A ±J spin glass on the diamond lattice, repeating every 16 sites

The infinite diamond lattice has sites (0,0,0), (1,1,1), repeated with periods (2,2,0), (2,0,2) and (0,2,2), with metric R² = x² + y² + z². Spins σ = ±1 have H = −Σ J σσ′, with bonds on the pairs at R² = 3. The couplings have periods (4,4,0), (4,0,4) and (0,4,4). A cell's sites are a (0,0,0), b (2,2,0), c (1,1,1), d (3,3,1), e (2,0,2), f (0,2,2), g (4,2,2), h (2,4,2), i (3,1,3), j (1,3,3), k (5,3,3), l (3,5,3), m (2,2,4), n (4,4,4), o (3,3,5), p (5,5,5). Two letters name a bond, which may cross into the next cell. Unless listed, J = 1.

Sample 1: J = −1 on ac, gk, gp, hj, mp.
Sample 2: J = −1 on ai, aj, ek, fl, fo, gp, hj, ln, mp.
Sample 3: J = −1 on ai, aj, bk, ce, cf, ei, ek, fo, hj, hl, hp, im, jm, mp, no, np.
Sample 4: J = −1 on ai, cf, fl, hj.

Bound each sample's ground-state energy per cell, E₀, over all configurations of the infinite lattice.

Per cell, E = −S + 2W, where S is the sum of the strengths |J|, and W is that sum over the broken (positive) terms. A loop with a negative product of J is frustrated: it must break a bond. If such loops are weighted so that those through each term add to at most its strength, their total weight is at most W. Those tried here repeat no letter, and loops must close in the infinite lattice.

Sample 1 has S = 32. Its shortest candidates have 6 terms (aceomj, acflhd, acfomi, adhpmi, bcfjhd, bdgpnl, dgimjh, dgknlh, eigpno, eimpnk, ekgpmo, fjhpno, fjmpnl, flhpmo, gimonk, hjmonl), and the best weights give W ≥ 3.
The certificate puts weight 1 on acflhd, bdgpnl, gimonk. So E₀ ≥ −32 + 2·3 = −26.
Setting σ = +1 only on a, h, k, l, n, o, and reversing all spins with each step of (4,4,0), (4,0,4) or (0,4,4), breaks dh, mo, np, so W = 3 and E₀ = −26. A ground state can break terms with spare strength only at zero density, and here these are ai, aj, bc, bk, ce, ei, ek, eo, fj, fo, hj, hp, jm, mp.

Sample 2 has S = 32. Its shortest candidates have 6 terms (acbkgi, acekgd, aceomj, acflhd, adgpmj, aieofj, bceonl, bcfjhd, bcfonk, bkeofl, bkgphl, ceknlf, dgimjh, dgknlh, eigpno, ekgpmo, fjmpnl, flhpmo), and the best weights give W ≥ 13/3. Breaking eo, fl, gk in 2/3 of the cells and bc, cf, dg, dh, fo, gp, jm in 1/3 of the cells would pay for these, but gives aceonlhj only 2/3 of a break. Allowing up to 8 terms (42 candidates) gives 5.
The certificate puts weight 1/2 on acekgd, aieofj, bkgphl, bcfjhd, ceknlf, dgimjh, eigpno, flhpmo, acbknomi, adblnpmj. So E₀ ≥ −32 + 2·5 = −22.
Setting σ = +1 only on f, j, k, m, n, o, p, and reversing all spins with each step of (4,0,4), breaks cf, eo, gk, im, mp, so W = 5 and E₀ = −22. The shortest loops proved 87% of W.

Sample 3 has S = 32. Its shortest candidates have 6 terms (acblhj, aceomj, adblfj, adgpmj, bdgpnl, bdhpnk, bkeofl, bkgphl, ceimjf, ceknlf, dgimjh, dgknlh, eigpno, eimpnk, fjhpno, fjmpnl), and the best weights give W ≥ 4.
The certificate puts weight 1/2 on acblhj, adgpmj, bkeofl, ceimjf, ceknlf, dgknlh, eigpno, fjhpno. So E₀ ≥ −32 + 2·4 = −24.
Setting σ = −1 only on f, g, i, j, k, l, n, p breaks bl, ce, dg, np, so W = 4 and E₀ = −24. Strength is spare on ac, ad, ai, bc, bd, bk, dh, gi, gk, hp, im, mo, mp.

Sample 4 has S = 32. Its shortest candidates have 6 terms (acbkgi, acblhj, adbkei, adblfj, adhpmi, aieofj, bcfonk, bkeofl, ceimjf, dgimjh, fjhpno, fjmpnl, flhpmo, hjmonl), and the best weights give W ≥ 11/3. Breaking ad, ai, bc, bk, fj, fl, fo, hj, hl, im, jm in 1/3 of the cells would pay for these, but gives acfomphd only 2/3 of a break. Allowing up to 8 terms (38 candidates) gives 4.
The certificate puts weight 1 on aceonlhj, adhpnkei, bdgpmjfl, bcfomigk. So E₀ ≥ −32 + 2·4 = −24.
Setting σ = +1 on the whole cell breaks ai, cf, fl, hj, so W = 4 and E₀ = −24. The shortest loops proved 92% of W.

All this took 0.3 s.